Ranking five arrangements of LiHeH⁴⁺ at R = 2 bohr

Two electrons move in the continuum around fixed charges Z = 3, 2 and 1. In atomic units Ĥ is the sum of h = −∇²/2 − ΣZ/r for each electron and the Coulomb energies among the electrons and among the centres. With R = 2, the shapes are:
(a) He, Li and H lie on a line in that order, with spacing R (C∞v)
(b) Li, H and He lie on a line in that order, with spacing R (C∞v)
(c) Li, He and H lie on a line in that order, with spacing R (C∞v)
(d) He and H are each a distance R from Li, at an angle of 90° (Cs)
(e) Li and He are each a distance R from H, at an angle of 90° (Cs)
How are their lowest singlets and triplets ordered?

Bounds are rounded outwards (lower ones down, upper ones up). Widths come from the printed bounds.

Each shape's own Coulomb energy, and certified bounds on its lowest one-electron levels, are:

shape | centres' energy | lower bounds on the levels of h
(a) | 3/2 + 6/2 + 2/4 = 5 | 1σ −6.005, 2σ −3.789, 3σ −2.610
(b) | 2/2 + 3/2 + 6/4 = 4 | 1σ −5.506, 2σ −3.302, 3σ −2.756
(c) | 2/2 + 6/2 + 3/4 = 4.75 | 1σ −5.763, 2σ −3.994, 3σ −2.372
(d) | 3/2 + 6/2 + 2/2.828 ≈ 5.207 | 1a′ −6.015, 2a′ −3.901, 3a′ −2.827
(e) | 2/2 + 3/2 + 6/2.8284 ≈ 4.621 | 1a′ −5.775, 2a′ −3.650, 3a′ −2.852

The electrons' repulsion is positive, so filling those levels gives a lower bound, called bare. Bazley's bound restores part of the repulsion, by the Cauchy–Schwarz inequality 1/r₁₂ ≥ (Q r₁₂ Q)⁻¹ on a set Q of orbital pairs. Correlated Gaussians give the upper bound. If that lies below Bazley's bound ρ on the next level of the same symmetry (or a later one, if several are treated together), their residual, weighted by the inverse kinetic energy, gives a third lower bound (Temple and Lehmann). The lowest singlet has no node and so is totally symmetric, while for other spins the lower bounds are taken over every symmetry and Gaussians are tried in the likeliest. The leading configurations' weights are uncertified. Energies below include the centres' own, unrounded. Each enclosure's width is divided by the difference between the table's highest and lowest upper bounds, and braces group overlapping enclosures.

singlet | lowest found | bare | Bazley | best enclosure | width
(a) | ¹Σ⁺ (1σ)² 95% | −7.010 | −5.448 | [−5.3043626, −5.3043472] | 0.0075%
(b) | ¹Σ⁺ (1σ)² 96% | −7.012 | −5.453 | [−5.2977895, −5.2977182] | 0.035%
(c) | ¹Σ⁺ (1σ)² 91% | −6.776 | −5.238 | [−5.0994515, −5.0994161] | 0.017%
(d) | ¹A′ (1a′)² 95% | −6.823 | −5.265 | [−5.1216883, −5.1216500] | 0.019%
(e) | ¹A′ (1a′)² 95% | −6.929 | −5.352 | [−5.1001406, −5.1001032] | 0.018%

So (a) < (b) < (d) < (e) < (c), with (a) the lowest of these by at least 0.0065577. Of 10 comparisons with the upper bounds, the bare bounds settle 0, Bazley's 4 and the best 10. Without the centres' energy the order is (d) < (a) < (c) < (e) < (b).

triplet | lowest found | bare | Bazley | best enclosure | width
(a) | ³Σ⁺ 1σ 2σ 99% | −4.794 | −4.267 | [−4.2563791, −4.2563507] | 0.0075%
(b) | ³Σ⁺ 1σ 2σ 99% | −4.808 | −4.538 | [−4.5352082, −4.5351660] | 0.011%
(c) | ³Σ⁺ 1σ 2σ over 99% | −5.007 | −4.492 | [−4.4869606, −4.4869377] | 0.0061%
(d) | ³A′ 1a′ 2a′ over 99% | −4.709 | −4.178 | [−4.1573083, −4.1572548] | 0.014%
(e) | ³A′ 1a′ 2a′ 99% | −4.804 | −4.421 | [−4.3352310, −4.3351458] | 0.023%

So (b) < (c) < (e) < (a) < (d), with (b) the lowest of these by at least 0.0482054. Of 10 comparisons with the upper bounds, the bare bounds settle 0, Bazley's 10 and the best 10. Without the centres' energy the order is (d) < (a) < (c) < (e) < (b).